Weighted cluster bounds for the Hubbard model with exchange on the simple hexagonal lattice at n = 1

Spin-½ electrons move on an infinite three-dimensional lattice. The bond vectors, in the lattice basis, are of two types:
  α: (1,0,0), (0,1,0), (1,1,0)
  β (between layers): (0,0,1)
Each site has eight bonds.

  H = Σ_bonds [−t T_ij + J S_i·S_j] + Σ_sites U d_i,

with T_ij = Σ_σ (c†_iσ c_jσ + h.c.), n_i = n_i↑ + n_i↓, d_i = n_i↑ n_i↓ and S_i the spin at i. Here t = 1, J = 2 and U = 4. There is n = 1 electron per site, and e is the ground-state energy per site. How well do clusters of 2 to 9 sites bound e from below?

Bounds are rounded outwards (lower ones down, upper ones up), and levels are rounded down unless marked “about”. Unless stated otherwise, gaps and percentages come from the printed numbers.

Single bonds. Sharing each site's terms equally among its bonds writes H as a sum of two-site operators h.
  α, 3 per cell: h = −T_12 + 2 S_1·S_2 + 0.5(d_1 + d_2). Its covalent and even ionic singlets form [[−1.5, −2], [−2, 0.5]]. With N = 0 to 4 electrons the lowest levels are 0, −1, −0.5 − √5 ≥ −2.7361, −0.5 and 1.
  β, 1 per cell: the same h as α.
The minima add, so e ≥ 3 × (−2.7361) − 2.7361 = −10.9444.

Upper bounds come from trial states. Uncorrelated sites, filled at random so as to minimize just the on-site terms, have energy 0. A Hartree–Fock state in a doubled cell (local spins up to 0.41, hardly any net spin) gives e ≤ −1.7716. Separate rods holding 5/8 of the bonds, in matrix-product states of bond dimension 120, give e ≤ −1.7685. A gap is the distance from a lower bound to −1.7716, relative to the energy 1.7716 gained over the uncorrelated sites.

Anderson's clusters. Averaging a ground state over the lattice's symmetries keeps its energy and gives equivalent terms equal means. So if a cluster operator h has the same total coefficient, for each type of term, as one cell of H − μ Σ n_i, then e − μ = ⟨h⟩, which is at least the lowest level λ of h over all sectors of particle number and Sᶻ. Each bound has its own best μ, and a cluster's means refer to a mixture of the lowest states of h with the right density. The table gives the lower bound on e when each total is shared equally, and when the shares are optimized. Sites are named by position, so 100 is the site at (1,0,0).
row | sites | shape | bonds | largest sector | equal weights | optimized | gap | seconds
(a) | 000 001 010 | path | 1α 1β | 9 | −8.4977 | −8.3063 | 369% | <0.1
(b) | 000 001 010 011 | 4-ring | 2α 2β | 36 | −8.1448 | −8.1448 | 360% | <0.1
(c) | 000 001 010 110 | triangle, one dangling site | 3α 1β | 36 | −5.7373 | −4.7376 | 167% | 0.2
(d) | 000 001 010 011 110 | triangle, 4-ring | 4α 2β | 100 | −4.8861 | −4.3228 | 144% | 0.3
(e) | 000 001 010 100 110 | two triangles, one dangling site | 5α 1β | 100 | −5.1033 | −4.1204 | 133% | 0.3
(f) | 000 001 010 011 110 111 | two triangles, three 4-rings | 6α 3β | 400 | −4.1445 | −4.1445 | 134% | 0.2
(g) | 001 010 011 021 111 121 | three triangles, one dangling site | 7α 1β | 400 | −5.2209 | −3.8000 | 114% | 0.8
(h) | 000 001 010 011 100 110 111 | three triangles, three 4-rings | 8α 3β | 1225 | −3.9278 | −3.7264 | 110% | 2
(i) | 001 011 101 110 111 121 211 | four triangles, one dangling site | 9α 1β | 1225 | −5.0449 | −3.5732 | 102% | 4
(j) | 000 001 010 011 100 101 110 111 | four triangles, five 4-rings | 10α 4β | 4900 | −3.9348 | −3.6305 | 105% | 5
(k) | 001 011 101 110 111 121 211 221 | six triangles, one dangling site | 12α 1β | 4900 | −5.1123 | −3.3932 | 92% | 10
(l) | 001 011 101 110 111 112 121 211 221 | six triangles, two dangling sites | 12α 2β | 15876 | −4.2122 | −2.8641 | 62% | 45
With equal weights (g), (i), (j), (k) and (l) each lose to some smaller cluster. Optimized, (g) with 6 sites beats every equal-weight row. At equal size, optimized (g) beats (f), (i) beats (h) and (k) beats (j) despite having fewer bonds.

Number the sites as listed, from 1. Row (a) has bonds α 13, β 12. Its optimized weights, at μ = 2, round to
  h = −3 T_13 − T_12 + 6 S_1·S_3 + 2 S_1·S_2 + 5.41 d_1 − 0.15 d_2 − 1.26 d_3 − 2.71 n_1 + 0.08 n_2 + 0.63 n_3.
With 0, 1, 2, … electrons the lowest levels are about 0.00, −4.63, −10.311, −10.306, −10.301, −4.63, 0.00. The proved minimum gives e ≥ −10.3108 + 2 = −8.3108. A separate certificate, not shown, has less rounded coefficients, and its own minimum over all particle numbers gives −8.3063.

Row (e) has bonds α 13 14 15 35 45, β 12. Its optimized weights, at μ = 2.24, round to
  h = −1.63(T_13 + T_14)/2 − 0.86 T_15 − 0.51(T_35 + T_45)/2 − T_12 + 3.09(S_1·S_3 + S_1·S_4)/2 + 2.21 S_1·S_5 + 0.7(S_3·S_5 + S_4·S_5)/2 + 2 S_1·S_2 + 3.35 d_1 + 0.18 d_2 + 0.25(d_3 + d_4)/2 + 0.22 d_5 − 1.72 n_1 + 0.3 n_2 − 0.42(n_3 + n_4)/2 − 0.4 n_5.
The levels are about 0.00, −2.93, −5.88, −6.16, −6.325, −6.365, −6.333, −6.18, −5.82, −3.21, −0.48. The proved minimum gives e ≥ −6.3651 + 2.24 = −4.1251. A separate certificate with less rounded coefficients gives −4.1204.

Row (g) has bonds α 13 15 34 35 36 46 56, β 23. Its optimized weights, at μ = 2.08, round to
  h = −1.31(T_13 + T_34)/2 − 0.18(T_15 + T_46)/2 − 1.38(T_35 + T_36)/2 − 0.13 T_56 − T_23 + 2.3(S_1·S_3 + S_3·S_4)/2 + 0.52(S_1·S_5 + S_4·S_6)/2 + 3.02(S_3·S_5 + S_3·S_6)/2 + 0.16 S_5·S_6 + 2 S_2·S_3 + 0.08(d_1 + d_4)/2 − 0.32 d_2 + 4.24 d_3 − 0.11(n_1 + n_4)/2 + 0.39 n_2 − 2.13 n_3 − 0.23(n_5 + n_6)/2.
The levels are about 0.00, −3.06, −5.45, −5.65, −5.79, −5.872, −5.882, −5.876, −5.82, −5.68, −5.52, −3.17, −0.16. The proved minimum gives e ≥ −5.8816 + 2.08 = −3.8016. A separate certificate with less rounded coefficients gives −3.8000.

Row (k) has bonds α 12 13 15 25 26 35 37 56 57 58 68 78, β 45. In its certificate, at μ = 1.96, h is the sum over rows of the coefficient times the average of the operators.
operators | equal share | mean at equal shares (uncertified) | optimized coefficient, rounded
T_ij on α bonds, total −3:
  T_12, T_13, T_26, T_37, T_68, T_78 | 1/2 | 0.98 | −0.08
  T_15, T_25, T_35, T_56, T_57, T_58 | 1/2 | 0.17 | −2.92
d_i, total 4:
  d_1, d_2, d_3, d_6, d_7, d_8 | 3/4 | 0.10 | −0.56
  d_4 | 1/8 | 0.16 | −0.75
  d_5 | 1/8 | 0.15 | 5.31
S_i·S_j on α bonds, total 6:
  S_1·S_2, S_1·S_3, S_2·S_6, S_3·S_7, S_6·S_8, S_7·S_8 | 1/2 | −0.34 | 0.75
  S_1·S_5, S_2·S_5, S_3·S_5, S_5·S_6, S_5·S_7, S_5·S_8 | 1/2 | −0.002 | 5.25
n_i, total −1.96:
  n_1, n_2, n_3, n_6, n_7, n_8 | 3/4 | 0.99 | 0.21
  n_4 | 1/8 | 1.04 | 0.46
  n_5 | 1/8 | 1.00 | −2.63
The terms that leave no choice add −T_45 + 2 S_4·S_5.
The levels are about 0.00, −3.32, −5.26, −5.28, −5.310, −5.319, −5.341, −5.353, −5.353, −5.350, −5.352, −5.327, −5.311, −5.30, −5.29, −3.29, 0.08. The proved minimum gives e ≥ −5.3534 + 1.96 = −3.3934. A separate certificate with less rounded coefficients gives −3.3932. Equal weights let ⟨T_12⟩ exceed ⟨T_15⟩ by 0.81, and the optimum brings both to about 0.41.

Reweighting (k) gains 1.7191, or 51% of its gap at equal weights. By the unrounded bounds of separate runs, reweighting only S_i·S_j gives 62% of that gain, only T_ij gives 28%, only d_i gives 2% and only n_i gives 2%. Reweighting all but S_i·S_j gives 62%, all but T_ij gives 64%, all but d_i gives 84% and all but n_i gives 92%.

The gap 1.6216 of (k) splits among the terms of H by the difference of their uncertified means:
term | coefficient per site | mean in the bound | in the best trial state | part of the gap
T_ij on α bonds | −3 | 0.4116 | 0.2988 | 0.3384
T_ij on β bonds | −1 | 1.1708 | 0.4499 | 0.7209
d_i | 4 | 0.1050 | 0.0860 | −0.0760
S_i·S_j on α bonds | 6 | −0.0996 | −0.0672 | 0.1944
S_i·S_j on β bonds | 2 | −0.4050 | −0.1830 | 0.4440
These approximate parts add up to 1.6217.

Result: −2.8641 ≤ e ≤ −1.7716, a gap of 62%. The lower bound comes from row (l), by a separate certificate that is not shown.